Kerr modes with pair creation on an infinite chain of period two

The a are boson annihilation operators, with no limit on the numbers n = a†a. H is the sum of h over all shifts of the site numbers by multiples of 2. Enclose the ground-state energy per cell, e₀, for
  (a) h = 2a₁†a₁ + 6a₂†a₂ + a₁†²a₁² + 3a₂†²a₂² − (12a₁ + 12a₂ + 2a₁a₂ + 2a₂a₃ + h.c.)
  (b) h = −4a₁†a₁ − 8a₂†a₂ + a₁†²a₁² + a₂†²a₂² − (12a₁ + 8a₂ + 6a₁a₂ + 6a₂a₃ + h.c.)
  (c) h = −8a₁†a₁ − 4a₂†a₂ + 2a₁†²a₁² + a₂†²a₂² − (6a₂ + 2a₁a₂ + 4a₂a₃ + h.c.)
  (d) h = −4a₁†a₁ + 4a₂†a₂ + a₁†²a₁² + a₂†²a₂² − (4a₁ + 12a₂ + 4a₁a₂ + 4a₂a₃ + h.c.)

Bounds are rounded outwards (lower ones down, upper ones up). Percentages come from the rounded numbers as printed.

(a) With |A|² = A†A, put each term that changes the n's into a square:
  2|a₁ − a₂†|² = 2 + 2a₁†a₁ + 2a₂†a₂ − (2a₁a₂ + h.c.)
  (1/3)|3a₂ − 2a₃†|² = 4/3 + 3a₂†a₂ + (4/3)a₃†a₃ − (2a₂a₃ + h.c.)
  6|−2 + a₁|² = 24 + 6a₁†a₁ − (12a₁ + h.c.)
  2|−3 + 2a₂|² = 18 + 8a₂†a₂ − (12a₂ + h.c.)
Since a†²a² = n(n − 1), what is left, up to shifts, is −136/3 and a function of each whole number n:
  n₁(n₁ − 1) − (22/3)n₁ ≥ −52/3, at n₁ = 4
  3n₂(n₂ − 1) − 7n₂ ≥ −8, at n₂ = 2
The squares are nonnegative, so adding all this gives e₀ ≥ −212/3 ≥ −70.6667.

For an upper bound, take coherent states with α = (1.8, 1.2) in every cell, which replace each a and a† by its α. Then ⟨h⟩ = 2·3.24 + 6·1.44 + 10.4976 + 3·2.0736 − 24·1.8 − 24·1.2 − 4·2.16 − 4·2.16 = −57.4416.

Hence −70.6667 ≤ e₀ ≤ −57.4416, a gap of 23% of the trial energy's depth below the vacuum (at 0).

(b) Take
  6|a₁ − a₂†|² = 6 + 6a₁†a₁ + 6a₂†a₂ − (6a₁a₂ + h.c.)
  6|a₂ − a₃†|² = 6 + 6a₂†a₂ + 6a₃†a₃ − (6a₂a₃ + h.c.)
  4|−3 + a₁|² = 36 + 4a₁†a₁ − (12a₁ + h.c.)
  (8/3)|−3 + a₂|² = 24 + (8/3)a₂†a₂ − (8a₂ + h.c.)
What is left, up to shifts, is −72 and
  n₁(n₁ − 1) − 20n₁ ≥ −110, at n₁ = 10
  n₂(n₂ − 1) − (68/3)n₂ ≥ −140, at n₂ = 12
So e₀ ≥ −322.

For an upper bound, take coherent states with α = (3.2, 3.4) in every cell. Then ⟨h⟩ = −4·10.24 − 8·11.56 + 104.8576 + 133.6336 − 24·3.2 − 16·3.4 − 12·10.88 − 12·10.88 = −287.2688.

Hence −322 ≤ e₀ ≤ −287.2688, a gap of 12% of the trial energy's depth below the vacuum (at 0).

(c) Take
  (1/6)|4a₁ − 3a₂†|² = 3/2 + (8/3)a₁†a₁ + (3/2)a₂†a₂ − (2a₁a₂ + h.c.)
  4|a₂ − a₃†|² = 4 + 4a₂†a₂ + 4a₃†a₃ − (4a₂a₃ + h.c.)
  (3/5)|−5 + 2a₂|² = 15 + (12/5)a₂†a₂ − (6a₂ + h.c.)
What is left, up to shifts, is −41/2 and
  2n₁(n₁ − 1) − (44/3)n₁ ≥ −104/3, at n₁ = 4
  n₂(n₂ − 1) − (119/10)n₂ ≥ −207/5, at n₂ = 6
So e₀ ≥ −2897/30 ≥ −96.5667.

For an upper bound, take coherent states with α = (2, 2.5) in every cell. Then ⟨h⟩ = −8·4 − 4·6.25 + 2·16 + 39.0625 − 12·2.5 − 4·5 − 8·5 = −75.9375.

Hence −96.5667 ≤ e₀ ≤ −75.9375, a gap of 27% of the trial energy's depth below the vacuum (at 0).

(d) Take
  4|a₁ − a₂†|² = 4 + 4a₁†a₁ + 4a₂†a₂ − (4a₁a₂ + h.c.)
  (1/5)|5a₂ − 4a₃†|² = 16/5 + 5a₂†a₂ + (16/5)a₃†a₃ − (4a₂a₃ + h.c.)
  (4/3)|−3 + a₁|² = 12 + (4/3)a₁†a₁ − (4a₁ + h.c.)
  (6/5)|−5 + 2a₂|² = 30 + (24/5)a₂†a₂ − (12a₂ + h.c.)
What is left, up to shifts, is −246/5 and
  n₁(n₁ − 1) − (188/15)n₁ ≥ −686/15, at n₁ = 7
  n₂(n₂ − 1) − (49/5)n₂ ≥ −29, at n₂ = 5
So e₀ ≥ −1859/15 ≥ −123.9334.

For an upper bound, take coherent states with α = (2.6, 2.2) in every cell. Then ⟨h⟩ = −4·6.76 + 4·4.84 + 45.6976 + 23.4256 − 8·2.6 − 24·2.2 − 8·5.72 − 8·5.72 = −103.6768.

Hence −123.9334 ≤ e₀ ≤ −103.6768, a gap of 20% of the trial energy's depth below the vacuum (at 0).